Weighted clusters for a compass-type model on the checkerboard lattice, K = (−1, −0.5)

Spins 1/2 with Pauli matrices σ = (X, Y, Z) sit on the infinite checkerboard lattice (a square lattice with both diagonals in every other square). Its 2D cell has two sites (A1, A2), and A2(−1,−1) is A2 shifted by (−1,−1) cells. Each cell's six bonds form two symmetry classes:
class 1, K₁ = −1: x-bonds A1–A2, A1–A2(−1,−1); y-bonds A1–A2(−1,0), A1–A2(0,−1) (making a connected net)
class 2, K₂ = −0.5: z-bonds A1–A1(0,1), A2–A2(1,0) (making chains)
H = Σ K σᵞᵢσᵞⱼ counts each bond once. Here γ is the bond's own axis. Bound the ground-state energy per site, e.

Bounds are rounded outwards (lower ones down, upper ones up). Gaps and percentages come from the printed numbers.

Let k₁, k₂ be the means of ⟨σᵞσᵞ⟩ over each class. Then e = −2k₁ − 0.5 k₂. A symmetry that permutes the bonds' axes permutes X, Y and Z with them, by a rotation that includes time reversal if the permutation is odd. A site's half of its bonds splits by axis into anticommuting sums, with norms (1, 1, 0.5) at A1. Their squares add, so e ≥ −√(1² + 1² + 0.5²) ≥ −1.5000.

Any state bounds e from above. These repeat a unit along the given cell vectors, perhaps with commuting or disjoint gates on top, so that interval arithmetic can evaluate them on the infinite lattice.
optimized unit | repeated by | e ≤
two unentangled spins | (1,0) (0,1) | −1 + 10⁻⁶
two spins with 6 commuting gates exp(−iθSᶻSᶻ), one a bond, in local axes | (1,0) (0,1) | −1.1492
one 16-site cluster | (2,2) (2,−2) | −1.1185
one 16-site cluster joined by three 4-site gates | (2,2) (2,−2) | −1.1605

For Anderson's cluster bound, spread one cell's total couplings, −4 for k₁ and −1 for k₂, over the matching terms in a cluster, to make an operator W. Averaged over its symmetry copies, ⟨W⟩ = 2e in the ground state, so e ≥ λ/2 for its lowest eigenvalue λ. The weights can be tuned, and other terms added with weights that cancel over equivalent places, since neither changes that average. These are six of 49 clusters tried with tuned weights, each the best trade-off of bound and simplicity in its size range, except III, picked as a weaker contrast:
I, A1 with four of its six neighbours: A1, A2(−1,−1), A2(0,−1), A1(0,−1), A2(−1,0)
II, A1 with its six neighbours: A1, A1(0,1), A1(0,−1), A2, A2(−1,0), A2(0,−1), A2(−1,−1)
III, a tetrahedron with four of its twelve neighbours: A1, A2, A1(0,1), A2(−1,0), A1(0,−1), A2(1,0), A1(0,2), A2(−2,0)
IV, A1 with its six neighbours and two further sites: A1, A2(−1,−1), A2(0,−1), A1(0,−1), A2(−1,0), A2, A1(0,1), A1(−1,0), A1(−1,−1)
V, A1 with its six neighbours and four further sites: A1, A2(−1,−1), A2(0,−1), A1(0,−1), A2(−1,0), A2, A1(0,1), A1(−1,0), A1(−1,−1), A2(−2,−1), A1(−1,1)
VI, a class-1 square with its eight neighbours: A1, A2, A1(1,0), A2(0,−1), A1(0,1), A1(0,−1), A2(1,0), A2(−1,0), A1(1,1), A1(1,−1), A2(1,−1), A2(−1,−1)

The table has certified lower bounds on e, with the number of free weights in brackets. The gap is from a row's best bound to the best trial state's energy, relative to that energy's magnitude, 1.1605.
cluster | sites | bonds by class | equal weights | tuned weights | added pair terms | added four-site terms | gap | seconds
I | 5 | 5+2 | −1.4530 | −1.4150 (5) | −1.4150 (17) | −1.3623 (31) | 17% | 0.1
II | 7 | 8+4 | −1.3217 | −1.3026 (2) | −1.3026 (5) | −1.3025 (9) | 12% | 0.1
III | 8 | 4+6 | −1.4722 | −1.4662 (1) | −1.4662 (2) | none free | 26% | 0.4
IV | 9 | 11+5 | −1.3229 | −1.2820 (14) | −1.2747 (87) | not run | 9.8% | 8
V | 11 | 14+7 | −1.2920 | −1.2587 (19) | −1.2559 (144) | not run | 8.2% | 30
VI | 12 | 16+8 | −1.2846 | −1.2530 (2) | −1.2530 (12) | not run | 8.0% | 1
On VI, tuned weights close 25% of the gap from −1.2846 and added pair terms none. The 7 sites of II beat the 8 of III by 0.1637.

Number the sites of VI from 1 to 12. Each row's terms share its weight evenly.
for | terms | equal weight | mean in a ground state of that W | tuned weight
k₁ | 1–2, 1–4, 2–3, 3–4 | −1 | 0.554 | −2
k₁ | 1–8, 1–12, 2–5, 2–9, 3–7, 3–11, 4–6, 4–10 | −2 | 0.557 | −1.7
k₁ | 5–8, 6–12, 7–9, 10–11 | −1 | 0.706 | −0.3
k₂ | 1–5, 1–6, 2–7, 2–8, 3–9, 3–10, 4–11, 4–12 | −1 | 0.196 | −1
Equal weights let k₁ be 0.554 on 1–2 but 0.706 on the equivalent 5–8. Tuning gives these two terms the weights −0.50 and −0.075, and both means become 0.583 in a mixture of the tuned W's lowest states. With these rounded weights, interval Cholesky factorization proves W ≥ −2.5062, so e ≥ −1.2531. The table's −1.2530 comes from a separate certificate, with the weights tuned to seven decimals.

The best lower bound is the table's entry for VI with tuned weights, whose certificate isn't printed. So −1.2530 ≤ e ≤ −1.1605, which is 0.1605 to 0.2530 below the unentangled state's −1. Diagonalizing 16 sites with periods (2,2) (2,−2) gives an uncertified −1.2255.
uncertified mean | optimum of cluster VI | best trial state | difference × coefficient in e
k₁ | 0.5828 | 0.5493 | 0.0670
k₂ | 0.1746 | 0.1239 | 0.0254
The last column adds up to 0.0924, which differs from cluster VI's gap of 0.0925 owing to rounding.

Retuning cluster V, without added terms, at other values of K₂ gives these bounds, beside its uncertified means:
K₂ | e ≥ | k₁ | k₂
−1.1 | −1.4742 | 0.42 | 0.57
−0.9 | −1.3755 | 0.50 | 0.42
−0.7 | −1.3056 | 0.55 | 0.29
−0.3 | −1.2292 | 0.60 | 0.11
−0.1 | −1.2147 | 0.61 | 0.04
0.3 | −1.2292 | 0.60 | −0.11
Used as a trial state at another K₂, the original ground state has energy e + (k₂)(K₂ + 0.5), which can't be below that row's bound. Since e ≤ −1.1605, K₂ = 0.3 gives k₂ ≥ (−1.2292 + 1.1605)/0.8 ≥ −0.086 and K₂ = −1.1 gives k₂ ≤ (−1.4742 + 1.1605)/(−0.6) ≤ 0.523.